How low can the lattice energy of rigid-ion RbCaN be, over all crystal structures?

Ions are modelled as classical hard spheres with central point charges: Rb⁺ of radius 1.5 Å, Ca²⁺ of radius 1 Å and N³⁻ of radius 1.45 Å. Two ions that don't overlap have the energy Z_i Z_j/r, with r in Å, so the unit is e²/(4πε₀ Å), about 14.4 eV. The radii only define a model, which needn't reproduce a real compound. Bound E₀, the infimum of the Ewald energy per formula unit over all periodic arrangements with the composition RbCaN, at any density and with any cell.

Bounds are rounded outwards (lower ones down, upper ones up), and the separate crystals' energies up. Gaps come from the printed bounds, as does the final percentage saved, which is rounded up.

Onsager spreads each charge over its ion's surface. By Newton's theorem no pair energy changes, and the total with the self-energies Z²/(2R) is a nonnegative field energy. So E₀ ≥ −(1/1.5 + 4/1 + 9/1.45)/2 ≈ −(0.6667 + 4 + 6.2069)/2 ≥ −5.437. Shells of like sign may overlap, since that only lowers their repulsion. So the cations' shells can grow by δ if the anions' shrink by δ. The best δ solves 1/(1.5 + δ)² + 4/(1 + δ)² = 9/(1.45 − δ)², and δ = 0.01 gives E₀ ≥ −(1/1.51 + 4/1.01 + 9/1.44)/2 ≈ −(0.6623 + 3.9604 + 6.25)/2 ≥ −5.437.

The contact distances are Rb–Rb 3, Rb–Ca 2.5, Rb–N 2.95, Ca–Ca 2, Ca–N 2.45, N–N 2.9, and the radius ratios are 1.03 and 0.69. Each structure type (or its antitype) below has its free parameters tuned within a range and is shrunk until ions touch. Only the nearest shells are listed.
type | N around Rb | N around Ca | touching, to 0.5% | volume (Å³) | E, at most
PbFCl (c/a = 1.4) | 1 at 2.95, 1 at 3.24 | 4 at 2.45, 8 at 5.05 | Rb–N, Ca–N | 60.3 | −4.487
half-Heusler | 4 at 2.95, 12 at 5.65 | 4 at 2.95, 12 at 5.65 | Rb–N | 79.1 | −3.971
The first is P4/nmm (origin choice 1) with a = 4.414 and c/a = 1.402, N at (0, 1/2, 0.172), Ca at (0, 0, 0), Rb at (0, 1/2, 0.649). Separate crystals, (1/3) Rb₃N (Y(OH)₃ type, −3.203 each) + (1/3) Ca₃N₂ (corundum type, −10.215 each), give −4.472.
The PbFCl type lies 0.95 above the better smearing bound. No shells overlap in it, so all of that is field energy.

More generally, replace each pair energy by a smooth h_ij(r) that is no larger beyond contact. If the matrix of Fourier transforms ĥ_ij(k) is positive semidefinite, the sum of h over all pairs and self-pairs is a sum of squares over k, so E₀ ≥ −[h_RbRb(0) + h_CaCa(0) + h_NN(0)]/2. A semidefinite program takes h_ij as a Gaussian-smoothed pair energy plus a polynomial in r² times a Gaussian, and interval arithmetic verifies it. Its dual is the relaxed optimum, a set of neighbour shells (uncertified, and counted only above 0.02 neighbours) that no crystal need have. Gaps are relative to the best lattice energy found.
method | N touching Rb | N touching Ca | h_RbRb(0), h_CaCa(0), h_NN(0) | lower bound | gap | seconds (per Gaussian width)
ionic radii | – | – | 0.667, 4.000, 6.207 | −5.437 | 21% | –
shifted radii | – | – | 0.6623, 3.9604, 6.2500 | −5.437 | 21% | –
degree 3 | 2.74 | 7.86 | 0.6138, 3.3871, 5.9592 | −4.981 | 11% | 0.3
degree 7 | 2.48 | 7.28 | 0.586, 3.450, 5.719 | −4.878 | 8.7% | 0.5
degree 15 | 2.43 | 7.17 | 0.5834, 3.4608, 5.6882 | −4.867 | 8.5% | 1.3
degree 23 | 2.43 | 7.17 | 0.583, 3.460, 5.688 | −4.866 | 8.4% | 2.6
So −4.866 ≤ E₀ ≤ −4.487.

nearest shells | relaxed optimum | PbFCl type
Rb around Rb | 4.87 at 7.65, 2.92 at 8.59 | 4 at 3.62, 4 at 4.41
Ca around Rb | 3.09 at 3.31, 5.83 at 4.86 | 4 at 3.10, 4 at 4.58
N around Rb | 2.43 at 2.95, 6.03 at 5.28 | 1 at 2.95, 1 at 3.24
Ca around Ca | 8.17 at 2.69, 16.7 at 4.23 | 4 at 3.12, 4 at 4.41
N around Ca | 7.17 at 2.45, 18.6 at 4.63 | 4 at 2.45, 8 at 5.05
N around N | 11.9 at 3.65, 6.88 at 5.17 | 4 at 3.78, 4 at 4.41
Without the hard cores between like charges, the gap grows by less than a hundredth of itself.

So forming RbCaN from the separate crystals above can save at most 8.9% of their lattice energy.